Ground-state phase diagram of the Ising model on the bcc lattice

The infinite bcc lattice consists of the integer points (x, y, z) with all three coordinates even or all odd, with metric R² = x² + y² + z². Each site has a spin σ = ±1, and H = Σ J σᵢσⱼ + Σ Y σᵢσⱼσₖσₗ, counting each pair once, with couplings labelled by symmetry class. Y acts on every image of the rhombus (1,−1,−1), (0,0,0), (2,0,0), (1,1,1) (6 per site).

class | R² | example | pairs per site
1 | 3 | (0,0,0) to (1,1,1) | 4

Bound the ground-state energy per site, E₀, for all real J₁ and Y.

With spatial averages C = ⟨σᵢσⱼ⟩ and U = ⟨σᵢσⱼσₖσₗ⟩, the energy per site is E = 4J₁C₁ + 6YU. An inequality that holds in every state of a small cluster can be averaged over all the cluster's symmetry images. That makes it a linear constraint on these moments in any configuration, periodic or not. Below, a, b, c, … are the values on a cluster's sites, in order, and brackets give the classes of their pairs.

On the rhombus a (1,−1,−1), b (0,0,0), c (2,0,0), d (1,1,1), add these lines, whose means follow the arrows:
  −(ab + ac + bd + cd) → −4C₁
  2abcd → 2U
Over 2⁴ states the least sum is −2, so L₁ = 1 − 2C₁ + U ≥ 0.
On the sites of L₁, add:
  ab + ac + bd + cd → 4C₁
  2abcd → 2U
Over 2⁴ states the least sum is −2, so L₂ = 1 + 2C₁ + U ≥ 0.

These, with the obvious 1 − U ≥ 0, enclose a polygon with 3 vertices. As E is linear, its least value at a vertex bounds E₀ from below.

vertex | k with Lₖ = 0 | C₁ | U | E
I | 1 | 1 | 1 | 4J₁ + 6Y
II | 2 | −1 | 1 | 6Y − 4J₁
III | 1, 2 | 0 | −1 | −6Y

Periodic structures realize these:
I: σ = +1 everywhere.
II: σ = −1 only where x ≡ 0 mod 2 (2-site cell, B2 order).
III: σ = −1 only where x + y + z ≡ 0, 1 mod 4 (4-site cell, B32 order).

As all 3 are realized, the bound is always exact. A realized vertex is a ground state wherever no adjacent vertex (in brackets) is lower:
I: J₁ ≤ 0 (II), J₁ + 3Y ≤ 0 (III).
II: J₁ ≥ 0 (I), J₁ ≥ 3Y (III).
III: J₁ + 3Y ≥ 0 (I), 3Y ≥ J₁ (II).

The last table starts from the box in which each moment has its own range, and admits the Lₖ by cluster size. It counts the region's vertices and those that a structure realizes. The searches whose results were kept took 0.9 s.

inequalities | vertices | realized | relative area
none | 4 | 2 | 2.00
up to 4 sites | 3 | 3 | 1.00